Three protons and five neutrons in the 0f7/2 shell with an attraction in J = 3 pairs alone: bounds on the lowest I = 6, T = 1 level

Three protons and five neutrons occupy one j = 7/2 orbit, a finite basis of 16 states. In MeV,
H = −n₃,
where n_J counts the pairs of angular momentum J = 0, …, 7 (isospin 1 for even J, 0 for odd). The lowest level thus has as many J = 3 pairs as its quantum numbers permit. Bound E, the lowest of the 20 levels with total spin I = 6 and isospin T = 1.

After allowing for any numerical error, bounds are rounded outwards (lower ones down, upper ones up). Gaps and percentages come from the printed numbers.

⟨H⟩ depends only on the mean n_J ≥ 0, so minimizing it under any conditions that every state obeys bounds E from below. There are 8·7/2 = 28 pairs, so E ≥ 28·(−1) = −28. Written as a sum over pairs, T² fixes Y = n₀ + n₂ + n₄ + n₆ at T(T + 1)/2 + 3·8·6/8 = 19. Likewise I² fixes X = 2 n₁ + 6 n₂ + 12 n₃ + 20 n₄ + 30 n₅ + 42 n₆ + 56 n₇ at I(I + 1) + 8·6·j(j + 1) = 42 + 756 = 798. These sum rules give −9.00, at n₃ = 9, n₄ = 54/11 and n₆ = 155/11.

The square of the rank-k multipole operator (k = 2, …, 7) can't be negative. Recoupled into pairs, it is G_k = 8 + 2 Σ R_k(J) n_J ≥ 0, with R_k(J) = −8(−1)^J{7/2 7/2 J; 7/2 7/2 k} (a 6j symbol). The isovector one (k ≥ 1) is G′_k = 24 + 2 (Σ_(J even) − 3 Σ_(J odd)) R_k(J) n_J ≥ 0. The SO(5) quasi-spin Casimir gives n₀ = [(8 − v)(14 − v)/4 + t(t + 1) − 2]/8 at seniority v and reduced isospin t. State counting allows (v, t) = (2, 1), (4, 1), (6, 1) and (6, 0), with n₀ = 9/4, 5/4, 1/2 and 1/4, so 1/4 ≤ n₀ ≤ 9/4.

Of these 15 inequalities the minimum violates six. Each step imposes the violated one that raises the bound most. Only the closest runners-up are named, and bounds come from the unrounded minima.
1. G′₃ = 24 − (462 n₀ − 858 n₁ + 22 n₂ + 558 n₃ − 202 n₄ − 18 n₅ + 238 n₆ + 294 n₇)/231 is −7.97 there. Imposing G′₃ ≥ 0 gives E ≥ −7.49, at n₁ = 115/76, n₃ = 569/76, n₄ ≈ 4.22 and n₆ ≈ 14.78. In its place, G₄ (which was −8.2) would give −7.51, G₂ (which was −3.8) would give no gain and G₅ (which was −0.093) would give no gain.
2. G₄ = 8 + (1386 n₀ + 506 n₁ − 462 n₂ − 606 n₃ + 154 n₄ + 618 n₅ − 462 n₆ + 98 n₇)/693 is −6.36 there. Imposing G₄ ≥ 0 gives E ≥ −6.44, at n₀ ≈ 1.03, n₃ ≈ 6.43, n₄ ≈ 8.08, n₆ ≈ 9.89 and n₇ ≈ 2.57. In its place, G₂ (which was −1.5) would give −7.21 and n₀ ≥ 1/4 would give −7.27.
3. G₅ = 8 − (6006 n₀ + 286 n₁ − 3146 n₂ + 78 n₃ + 2678 n₄ − 2178 n₅ + 742 n₆ − 98 n₇)/3003 is −3.79 there. Imposing G₅ ≥ 0 gives E ≥ −6.07, at n₀ ≈ 0.865, n₃ ≈ 6.07, n₄ ≈ 5.75, n₅ ≈ 2.86, n₆ ≈ 12.39 and n₇ ≈ 0.0765.
4. G₂ = 8 + (210 n₀ + 170 n₁ + 98 n₂ + 10 n₃ − 70 n₄ − 110 n₅ − 70 n₆ + 98 n₇)/105 is −4.7 there. Imposing G₂ ≥ 0 gives E ≥ −5.74, at n₀ = 1, n₂ = 55/56, n₃ = 505/88, n₄ ≈ 6.03, n₅ = 83/52, n₆ = 967/88 and n₇ ≈ 1.67.
Now all 15 hold. The linear program's multipliers give a certificate, in which no term after the first is negative in this sector. Using Σ n_J = 28,
H = −505/88 + (1/11) n₁ + (5/64) G′₃ + (129/448) G₄ + (13/64) G₅ + (345/4928) G₂ + (49/88) (Y − 19) + (23/1848) (X − 798) ≥ −505/88.
Leaving out one group at a time, the linear program falls to −7.23 without the even-rank G_k, to −6.44 without the odd-rank G_k and to −6.12 without the G′_k, and can spare seniority.

Trial states in this sector bound E from above. One of greatest G₂, with n_J ≈ 1.46, 1.15, 4.48, 1.47, 5.06, 1.65, 7.99, 4.73, gives E ≤ −1.46. The best I = 6, T = 1 vector in 124 determinants (30 ms), with n_J ≈ 0.88, 0.54, 2.83, 3.22, 6.51, 1.97, 8.78, 3.27, gives E ≤ −3.21. The best vector's excess of 2.53 MeV over −5.74 comes from the certificate's terms (multiplier times value in the unrounded state), led by (129/448)·3.25 for G₄ (37%), (5/64)·8.85 for G′₃ (27%), (13/64)·2.64 for G₅ (21%) and (345/4928)·4.37 for G₂ (12%).

For O of the form a†a†a† (T1) or a†a†a (T2), the three-body terms of O†O + OO† ≥ 0 cancel, which leaves 37 matrix conditions on the n_J, of size ≤ 8. Step 4 violates 19, above all T2 at rank 3/2 and isospin 1/2. That one implies −15 n₀ + 103 n₁ + 106 n₂ − 26 n₃ − 10 n₄ + 67 n₅ − 31 n₆ + 20 n₇ ≥ 0, where step 4 has −321, and this cut alone gives −4.65. With all 37, a minimum (uncertified) has n_J ≈ 0.81, 0.58, 2.39, 3.88, 5.54, 2.29, 10.25, 2.25.
conditions | E ≥ | gap | time
sum rules | −9.00 | 397% | <1 ms
linear program | −5.74 | 173% | 3 ms
+ T1 | −4.65 | 99% | 30 ms
+ T2 | −3.89 | 47% | 60 ms
Gaps to the upper bound are shares of the 1.46 MeV of binding below −1.75, the mean energy of all T = 1 states. So −3.89 ≤ E ≤ −3.21 MeV, with the lower bound from the T2 row, whose own certificate isn't printed.

For 8 nucleons and I = 6, each isospin has its own value of Y, and so its own two lower bounds and upper bound:
T | levels | linear program | + T1, T2 | E ≤
0 | 17 | −6.29 | −4.36 | −3.74
1 | 20 | −5.74 | −3.89 | −3.21
2 | 9 | −4.63 | −2.90 | −2.25
3 | 1 | −2.30 | −1.40 | −0.42
The best trial state has T = 0, but these figures don't exclude T = 1 as the lowest.